Density-matrix bounds for H₂CN and a second H₂CN at infinite separation

A is the methaniminyl radical (H₂CN). The model geometry is planar C2v, with these bond lengths in Å: C–N 1.24; each C–H 1.11. Angle: H1–C–H2 117°. H_A is its Coulomb Hamiltonian in the natural orbitals of a ²B₂ CASSCF(5,4)/cc-pVDZ solution (C2v labels), with 5 inner orbitals (4 a₁, 1 b₂) kept full. It is counted from the determinant with occupations |2210⟩, at −93.4291 hartree.
1 (a₁): on N; N 2s 52%, N 2p 31%
2 (b₁): π(C–N); N 2p 53%, C 2p 47%
3 (b₂): N 2p
4 (b₁): π*(C–N); C 2p 53%, N 2p 47%

B is a copy of A, with orbitals 5 to 8.

E is the lowest energy, in millihartree (mEh), of H = H_A + H_B with 10 electrons, in any spin and shared in any way between these fixed orbitals. This finite model is defined by its integrals in double precision, and its lower bounds say nothing about the continuum. Does a lower bound for the whole equal the sum of those for the parts?

Energy bounds are rounded outwards (lower ones down, upper ones up). The gaps and percentages that follow come from the printed numbers, and are rounded up where marked ≤.

⟨H⟩ is linear in the one- and two-electron density matrices (the moments), so its minimum under conditions that every state obeys is a lower bound, here certified in interval arithmetic. The minimizing moments are called the optimum. With annihilators a, occupations n = a†a and their total N, ⟨Y†Y⟩ ≥ 0 for any linear combination Y of monomials aa (D), a†a† (Q) or a†a (G). For aaa (T1) or a†aa (T2), the three-electron terms cancel in ⟨Y†Y + YY†⟩ ≥ 0. T2′ is ⟨Y†Y + CC†⟩ ≥ 0, where C is of type a†aa and Y adds single annihilators to it.

With 5 electrons, A's lowest doublet has the leading weights |2210⟩ 0.9495, |2012⟩ 0.0406, |2111⟩ 0.0078, |0212⟩ 0.0018. H conserves N_A, the number of electrons on A, so each part can be bounded alone at each charge, by DQG from below and full CI from above.
N_A | charges | spins of the trial states | E_A in | E_B in | sum in
3 | H₂CN²⁺ + H₂CN²⁻ | 1/2, 1/2 | [1315.0, 1316.7] | [836.4, 836.5] | [2151.4, 2153.2]
4 | H₂CN⁺ + H₂CN⁻ | 0, 0 | [379.1, 380.0] | [98.6, 98.7] | [477.7, 478.7]
5 | H₂CN + H₂CN | 1/2, 1/2 | [−39.302, −37.420] | [−39.302, −37.420] | [−78.604, −74.840]
6 | H₂CN⁻ + H₂CN⁺ | 0, 0 | [98.6, 98.7] | [379.1, 380.0] | [477.7, 478.7]
7 | H₂CN²⁻ + H₂CN²⁺ | 1/2, 1/2 | [836.4, 836.5] | [1315.0, 1316.7] | [2151.4, 2153.2]
By the same method, the other splits lie above 4992. So −78.604 ≤ E ≤ −74.840, and this model's lowest split is H₂CN + H₂CN. T1 and T2′ on each part raise the lower bound to −74.842. The trial energy of H₂CN⁺ + H₂CN⁻ is 553.54 mEh higher. This transfer energy is not the real species', since the orbitals were optimized for H₂CN + H₂CN, and favour those charges. The correlation energy, −E, is thus 74.84 mEh.

Now bound all 8 orbitals together, with spin-averaged moments and only ⟨X(N − 10)⟩ = 0 for X = 1 or a†a. The integer cuts are ⟨(N_A − j)(N_A − j − 1)⟩ ≥ 0 for whole j, which hold since no integer lies between j and j + 1. Gaps are to the numerically exact trial energy, −74.840. The last four columns are rounded, uncertified moments of each optimum.
conditions | E ≥ | gap over correlation energy | seconds | ⟨N_A⟩ | its variance | ⟨H_A⟩ | ⟨H_B⟩
DQ | −2250 | 2906% | 0.1 | 5.000 | −6.000 | −1125.0 | −1125.0
DQ, and variance ≥ 0 | −382 | 410% | 0.1 | 5.000 | 0.000 | −190.7 | −190.7
DQG | −78.81 | 5.3% | 0.3 | 5.000 | 0.000 | −39.4 | −39.4
DQG+T1 | −75.916 | 1.4% | 0.5 | 5.000 | 0.000 | −38.0 | −38.0
DQG, plus T1 and T2′ on each part | −74.842 | ≤ 0.0027% | 0.5 | 5.000 | 0.000 | −37.4 | −37.4
DQG+T1+T2′ | −74.842 | ≤ 0.0027% | 1.5 | 5.000 | 0.000 | −37.4 | −37.4
DQG and integer cuts | −78.81 | 5.3% | 0.3 | 5.000 | 0.000 | −39.4 | −39.4
DQG+T1+T2′ and integer cuts | −74.842 | ≤ 0.0027% | 1.6 | 5.000 | 0.000 | −37.4 | −37.4

DQ allows a negative variance, which G forbids with Y = N_A − 5.000. Variance ≥ 0 alone brings 86% of G's gain. DQG on the whole is 0.206 mEh (0.28% of the correlation energy) below DQG on the parts. Its occupations are 1.99, 1.90, 1.01, 0.10, 1.99, 1.90, 1.01, 0.10, against 2.00, 1.91, 1.00, 0.09, 2.00, 1.91, 1.00, 0.09 in Ψ, the product of the two trial states, each averaged over its spin.

The DQG optimum violates T1 across the two parts, for example on orbitals 2 [A: π(C–N)] and 7 [B: N 2p]. For Y = a₇↓a₇↑a₂↑ (braces are anticommutators), {Y†, Y} = n₂↑n₇↑n₇↓ + (1−n₂↑)(1−n₇↑)(1−n₇↓) = 1 − n₂↑ − n₇↑ − n₇↓ + n₂↑n₇↑ + n₂↑n₇↓ + n₇↑n₇↓ has the rounded mean 0.000 in Ψ, but −0.010 in that optimum. Adding this inequality gains next to nothing.

The DQG optimum violates T2 across the two parts, for example on orbitals 4 [A: π*(C–N)] and 7 [B: N 2p]. For Y = a†₄↓a₇↓a₇↑, {Y†, Y} = (1−n₄↓)n₇↑n₇↓ + n₄↓(1−n₇↑)(1−n₇↓) = n₄↓ − n₄↓n₇↑ − n₄↓n₇↓ + n₇↑n₇↓ has the rounded mean 0.000 in Ψ, but −0.010 in that optimum. Adding this inequality gains next to nothing.